Handy–Bessis bounds for the potential 0.5x³ − 0.5x² + 6x on x > 0

A particle is held in x > 0 by a hard wall, where ψ = 0. It has H = ½p² + V, with V = 0.5x³ − 0.5x² + 6x and ħ = m = 1. Bound the lowest level, E₀.

Bounds, including derived ones, are rounded outwards (lower ones down, upper ones up). Widths and widening factors come from the printed numbers.

The lowest state has no node, so μₜ = ∫xᵗψ dx are the moments of a positive measure. For a test function h, (H − E)h = R with
  R = −0.5h″ + (0.5x³ − 0.5x² + 6x − E)h.
At E = E₀, ∫Rψ dx = −σh(0), where σ = 0.5|ψ′| at x = 0. Taking h = xᵗ gives
  0.5μₜ₊₃ − 0.5μₜ₊₂ + 6μₜ₊₁ − Eμₜ − 0.5t(t − 1)μₜ₋₂ + σδₜ₀ = 0
With μ₀ = 1, in terms of E, μ₁, μ₂ and μ₃,
  σ = E − 6μ₁ + 0.5μ₂ − 0.5μ₃
  μ₄ = 2Eμ₁ − 12μ₂ + μ₃
  μ₅ = 2 + 2Eμ₁ − 12μ₂ + 2Eμ₂ − 11μ₃
  μ₆ = 2 + 6μ₁ − 22Eμ₁ + 132μ₂ + 2Eμ₂ − 23μ₃ + 2Eμ₃

Their Hankel matrix must be positive, also when weighted by x. For instance,
  μ₂μ₄ − μ₃² = 2Eμ₁μ₂ − 12μ₂² + μ₂μ₃ − μ₃² ≥ 0
  μ₃μ₅ − μ₄² = 2μ₃ − 4E²μ₁² + 48Eμ₁μ₂ − 2Eμ₁μ₃ − 144μ₂² + 12μ₂μ₃ + 2Eμ₂μ₃ − 12μ₃² ≥ 0
Where that fails, some h has R > 0 and is not negative at a wall, which the integral above forbids at E₀. At E = 5,
  h = x³ − 3x² + 2.5x + 0.05
  h″ = 6x − 6
  R = 0.5x⁶ − 2x⁵ + 8.75x⁴ − 24.225x³ + 29.975x² − 15.2x + 2.75
R is positive for x > 0, with minimum 0.098 at x ≈ 0.458. As h > 0 too, the local energy E + R/h exceeds E, and E₀ > 5 (Barta).
At E = 7.5,
  h = x⁵ − 5x⁴ + 7.4x³ − x² − 3.3x + 0.05
  h″ = 20x³ − 60x² + 44.4x − 2
  R = 0.5x⁸ − 3x⁷ + 12.2x⁶ − 41.7x⁵ + 80.75x⁴ − 69.825x³ + 17.675x² + 2.85x + 0.625
R is positive for x > 0, with minimum 0.067 at x ≈ 1.03. Here h(0) = 0.05, and h changes sign at x ≈ 0.0151 and 1.43. Kept only where h < 0, so that hR < 0, the test function is a trial state of energy below E, so E₀ < 7.5.
The table has the best bounds found as more moments are used, each with an exactly checked h. Diagonalization guides the search for E. The interval's width is relative to the first excitation energy, E₁ − E₀ ≈ 4.99.

moments up to | matrix size | E₀ | width | seconds
x⁴ | 3 | ≥ −0.1 | — | 0.04
x⁶ | 4 | ≥ 5.3 | — | 0.02
x⁸ | 5 | [5.4, 7.1] | 0.34 | 0.03
x¹⁰ | 6 | [5.98, 6.18] | 0.040 | 0.04
x¹² | 7 | [6.092, 6.158] | 0.013 | 0.05
x¹⁴ | 8 | [6.1053, 6.1106] | 0.0011 | 0.07
x¹⁶ | 9 | [6.1068, 6.10785] | 2.1×10⁻⁴ | 0.09
x²⁰ | 11 | [6.1077163, 6.107724] | 1.5×10⁻⁶ | 0.1
x²⁴ | 13 | [6.10771684, 6.10771689] | 1.0×10⁻⁸ | 0.2

With moments up to x¹⁰: leaving out the matrix weighted by x widens the interval to [5.82, 6.18], by a factor of 1.8. Any positive factor may multiply both the measure and the test function, which changes the recursion. With moments up to x¹⁰, and factors scaled to the diagonalized state's size:

factor | E₀ | width
exp(−x) | [6.088, 6.22] | 0.026
exp(−2x) | [6.073, 6.128] | 0.011
exp(−6x) | [6.072, 6.146] | 0.015
exp(−0.6x²) | [6.099, 6.1127] | 0.0027
exp(−1.4x²) | [6.03, 6.1092] | 0.016
exp(−4x²) | ≤ 6.61 | —

With the factor exp(−0.6x²),
  R = −0.5h″ + 1.2xh′ + (0.5x³ − 1.22x² + 6x + 0.6 − E)h
  0.5μₜ₊₃ − 1.22μₜ₊₂ + 6μₜ₊₁ + [0.6(2t + 1) − E]μₜ − 0.5t(t − 1)μₜ₋₂ + σδₜ₀ = 0
At E = 6.096,
  h = x⁷ + 100x⁶ − 740x⁵ + 2060x⁴ − 2327x³ − 10x² + 1543x + 0.2
  h′ = 7x⁶ + 600x⁵ − 3700x⁴ + 8240x³ − 6981x² − 20x + 1543
  h″ = 42x⁵ + 3000x⁴ − 14800x³ + 24720x² − 13962x − 20
  R = 0.5x¹⁰ + 48.78x⁹ − 486x⁸ + 2535.704x⁷ − 7946.3x⁶ + 14799.98x⁵ − 16112.06x⁴ + 9869.632x³ − 3071.284x² + 353.472x + 8.9008
R is positive for x > 0, with minimum 0.51 at x ≈ 0.448. Also h > 0, so E₀ > 6.096.
At E = 6.2,
  h = x⁵ − 4.3x⁴ + 5.8x³ − 0.1x² − 4.02x + 0.003
  h′ = 5x⁴ − 17.2x³ + 17.4x² − 0.2x − 4.02
  h″ = 20x³ − 51.6x² + 34.8x − 0.2
  R = 0.5x⁸ − 3.37x⁷ + 14.146x⁶ − 32.526x⁵ + 36.352x⁴ − 17.2941x³ + 1.99634x² + 0.306x + 0.0832
R is positive for x > 0, with minimum 0.0059 at x ≈ 0.609. Here h(0) = 0.003, and h changes sign at x ≈ 7.46×10⁻⁴ and 1.79, so E₀ < 6.2.

moments up to | E₀ with this factor | width | seconds
x⁴ | ≥ 0.5 | — | 0.1
x⁶ | [5.79, 7.7] | 0.38 | 0.04
x⁸ | [5.88, 6.19] | 0.062 | 0.05
x¹⁰ | [6.099, 6.1127] | 0.0027 | 0.05
x¹² | [6.1068, 6.1101] | 6.6×10⁻⁴ | 0.06
x¹⁴ | [6.107706, 6.10785] | 2.9×10⁻⁵ | 0.08
x¹⁶ | [6.107709, 6.107723] | 2.8×10⁻⁶ | 0.1
x²⁰ | [6.10771682, 6.10771688] | 1.2×10⁻⁸ | 0.2

Together, these bounds put E₀ in [6.10771684, 6.10771688].

Let E* be the lowest level for V = 0.5x³ − 0.5x² + 3x. With test functions exp(−0.6x²) h,
  R = −0.5h″ + 1.2xh′ + (0.5x³ − 1.22x² + 3x + 0.6 − E)h
  0.5μₜ₊₃ − 1.22μₜ₊₂ + 3μₜ₊₁ + [0.6(2t + 1) − E]μₜ − 0.5t(t − 1)μₜ₋₂ + σδₜ₀ = 0
  σ = −0.6 + E − 3μ₁ + 1.22μ₂ − 0.5μ₃
  μ₄ = −3.6μ₁ + 2Eμ₁ − 6μ₂ + 2.44μ₃
  μ₅ = (1250 − 5490μ₁ + 3050Eμ₁ − 12900μ₂ + 1250Eμ₂ − 29μ₃)/625
At E = 3.7,
  h = x³ − 7x² + 13x + 0.1
  h′ = 3x² − 14x + 13
  h″ = 6x − 14
  R = 0.5x⁶ − 4.72x⁵ + 18.04x⁴ − 36.31x³ + 43.778x² − 27.4x + 6.69
R is positive for x > 0, with minimum 0.10 at x ≈ 0.692. Also h > 0, so E* > 3.7.
At E = 3.95,
  h = x⁵ − 5x⁴ + 9x³ − 0.2x² − 13.8x + 0.002
  h′ = 5x⁴ − 20x³ + 27x² − 0.4x − 13.8
  h″ = 20x³ − 60x² + 54x − 0.4
  R = 0.5x⁸ − 3.72x⁷ + 13.6x⁶ − 23.43x⁵ + 13.094x⁴ + 8.487x³ − 11.21244x² + 2.676x + 0.1933
R is positive for x > 0, with minimum 0.0042 at x ≈ 0.644. Here h(0) = 0.002, and h changes sign at x ≈ 1.45×10⁻⁴ and 2.25, so E* < 3.95.
Moments up to x²⁰ put E* in [3.91386982, 3.91386985], and E* − E₀ in [−2.19384706, −2.19384699].